A spin-1 Coulomb problem with Weyl spin–orbit coupling

In effective atomic units, H = ½p² + 2S·p − 1/r, with spin-1 matrices S. Enclose E, the lowest level with total angular momentum J = 1, in the 3D continuum.

Bounds are rounded outwards (lower ones down, upper ones up), and each ε up to which W ≥ 0 is proved is rounded down. Gaps and percentages come from the printed numbers.

Without the attraction, H₀ has the lowest band ½p² − √((2p_x)² + (2p_y)² + (2p_z)²). Its minimum is at |p| = 2, where the energy is E₀ = −2²/2 = −2.

Absorbing the coupling into a matrix gauge field costs at most (4 + 4)/2, so the diamagnetic inequality gives E ≥ −0.5 − 4 = −4.5. Giving 0.165p² to the attraction puts its lowest level in this sector, n = 1, at −0.5/0.33. Then the band of H₀ − 0.165p² starts at −2²/1.34 = −200/67. Together, E ≥ −4.501. From above, the trial function e^(−λr) with nℓ = 1s has ⟨H⟩ = 0.5λ² − λ, and λ = 1 gives E ≤ −0.5.

To prove E ≥ ε, show that H − ε has no negative eigenvalue. For a share t of the kinetic energy, write H − ε = [t(p² + λ²)/2 − 1/r] + W. The bracket is diagonal in the Sturmians, which are Coulomb functions with the common exponent λ and ⟨1/r⟩ = 1, here times i^ℓ. Its entries are tλn − 1, with n = radial nodes + ℓ + 1, so only the first few are negative. If W ≥ 0, then W ≥ WP(PWP)⁻¹PW for any projector P (Aronszajn), and with P on a few Sturmians that leaves a finite matrix. For one function φ, with w = ⟨s, Wφ⟩ on each Sturmian s, the determinant changes sign, so that one negative eigenvalue is lifted, if ⟨φ, Wφ⟩ + Σw²/(tλn − 1) < 0. Sturmians left out of a table have w = 0.

Take t = 0.28, λ = 2.5 and ε = −3.66. Then the band of H₀ − 0.14p² starts at −2²/1.44 = −25/9. That is at least ε + tλ²/2 = −2.785, so W ≥ 0. For the single Sturmian φ with nℓ = 1s,
  Wφ = [1.8/r + 0.535 + 2S·p]φ.
The table has each operator's element between s and φ at λ = 1. By scaling, w is their sum with the weights 0.535/2.5 = 0.214 and 2, plus 1.8 for s = φ.
s (nℓ) | overlap | S·p | w | tλn − 1 | w²/(tλn − 1)
1s | 1 | 0 | 2.014 | −0.3 | −13.52
2s | −√2/2 | 0 | −0.1513 | 0.4 | 0.05723
2p | 0 | −1 | −2.000 | 0.4 | 10.00
The last column and ⟨φ, Wφ⟩ = 2.014 add up to −1.4 < 0. That lifts the bracket's only negative entry, so E ≥ −3.66.

A mixture φ = Σ c·s does better, at t = 0.21, λ = 2.5 and ε = −3.3. Then the band of H₀ − 0.105p² starts at −2²/1.58 = −200/79. That covers ε + tλ²/2 = −2.64375. With ⟨X⟩ for ⟨s, Xφ⟩ at λ = 2.5,
  w = ⟨s, Wφ⟩ = 1.975·n·c + 0.175⟨1⟩ + 2⟨S·p⟩.
s (nℓ) | c | ⟨1⟩ | ⟨S·p⟩ | w | tλn − 1 | w²/(tλn − 1)
1s | 15 | 6.000 | −10.00 | 10.68 | −0.475 | −240.1
2s | 0 | −3.263 | 0 | −0.5710 | 0.05 | 6.521
2p | 10 | 8.0000 | −21.319 | −1.738 | 0.05 | 60.41
3s | −2 | −2.400 | 7.599 | 2.928 | 0.575 | 14.91
3p | 0 | −3.368 | 0 | −0.5894 | 0.575 | 0.60
3d | 4 | 4.8000 | −13.318 | −2.096 | 0.575 | 7.640
4s | 0 | 1.3856 | 0 | 0.2425 | 1.1 | 0.053
4p | −1 | −1.600 | 5.284 | 2.388 | 1.1 | 5.184
4d | 0 | −1.960 | 0 | −0.3430 | 1.1 | 0.11
5s | 0 | 0 | −1.414 | −2.828 | 1.625 | 4.922
5p | 0 | 0.8485 | 0 | 0.1485 | 1.625 | 0.014
5d | 0 | 0 | 1.871 | 3.742 | 1.625 | 8.617
Here Σ cw = 126.2 and the last column sums to −131.1. Their total is negative, so E ≥ −3.3.

Now P takes all Sturmians with n ≤ N. The upper bound is Rayleigh–Ritz's in the same shells, with its own λ, and both are checked in interval arithmetic.
N | functions | λ | t | lower | upper | gap/binding | seconds, given λ
1 | 1 | 2.7 | 0.26 | −3.66 | −0.5 | 2.7 | 0.007
2 | 3 | 2.6 | 0.23 | −3.38 | −2.38 | 0.85 | 0.007
3 | 6 | 2.5 | 0.218 | −3.240 | −3.06 | 0.15 | 0.009
5 | 12 | 2.5 | 0.21 | −3.1882 | −3.1725 | 0.013 | 0.008
7 | 18 | 2.5 | 0.209 | −3.18303 | −3.18172 | 0.0011 | 0.009
10 | 27 | 2.5 | 0.209 | −3.1825686 | −3.182540 | 2.4e-5 | 0.01
14 | 39 | 2.5 | 0.209 | −3.18255876 | −3.18255861 | 1.3e-7 | 0.01
The binding energy obeys 1.18255861 ≤ E₀ − E ≤ 1.18255876, and relative gaps use its lower end. The earlier lower bounds fall short of the best upper one by 111% (diamagnetic inequality), 111% (shared kinetic energy), 40% (one-function projection) and 9.9% (mixture).

Perturbation theory from −1/2 adds −4 (ℓ = 1) at second order. Its total, −4.50, is below the best lower bound by 111% of the binding energy.

At N = 10 and λ = 2.5, a small t leaves more Sturmians with tλn < 1, and a large t makes W ≥ 0 fail sooner:
t | 1/(tλ) | W ≥ 0 is proved up to ε = | lower
0.02 | 20.0 | −2.104 | none found
0.05 | 8.00 | −2.262 | −3.18315
0.1 | 4.00 | −2.535 | −3.182653
0.209 | 1.91 | −3.182 | −3.1825686
0.41 | 0.976 | −4.672 | −4.68

The best Ritz function's moments (uncertified), with the first trial's in brackets, are ⟨1/r⟩ ≈ 1.61 (1.00), ⟨r⟩ ≈ 0.864 (1.50) and ⟨S·p⟩ ≈ −2.38 (0). The weights of ℓ = 0, 1 and 2 are 0.4224, 0.4604 and 0.1172.

Other levels, bounded the same way:
sector | level | lower | upper | level − E ≥ | ≤
J = 2 | 1 | −2.6336 | −2.6335 | 0.5489 | 0.5491
J = 3 | 1 | −2.4508 | −2.4507 | 0.7317 | 0.7319

Varying a factor on the coupling:
factor | E₀ | binding at least | at most
0.3 | −0.18 | 0.6376 | 0.6377
0.7 | −0.98 | 0.9513 | 0.9514
1 | −2 | 1.1825 | 1.1826
1.4 | −3.92 | 1.4728 | 1.4729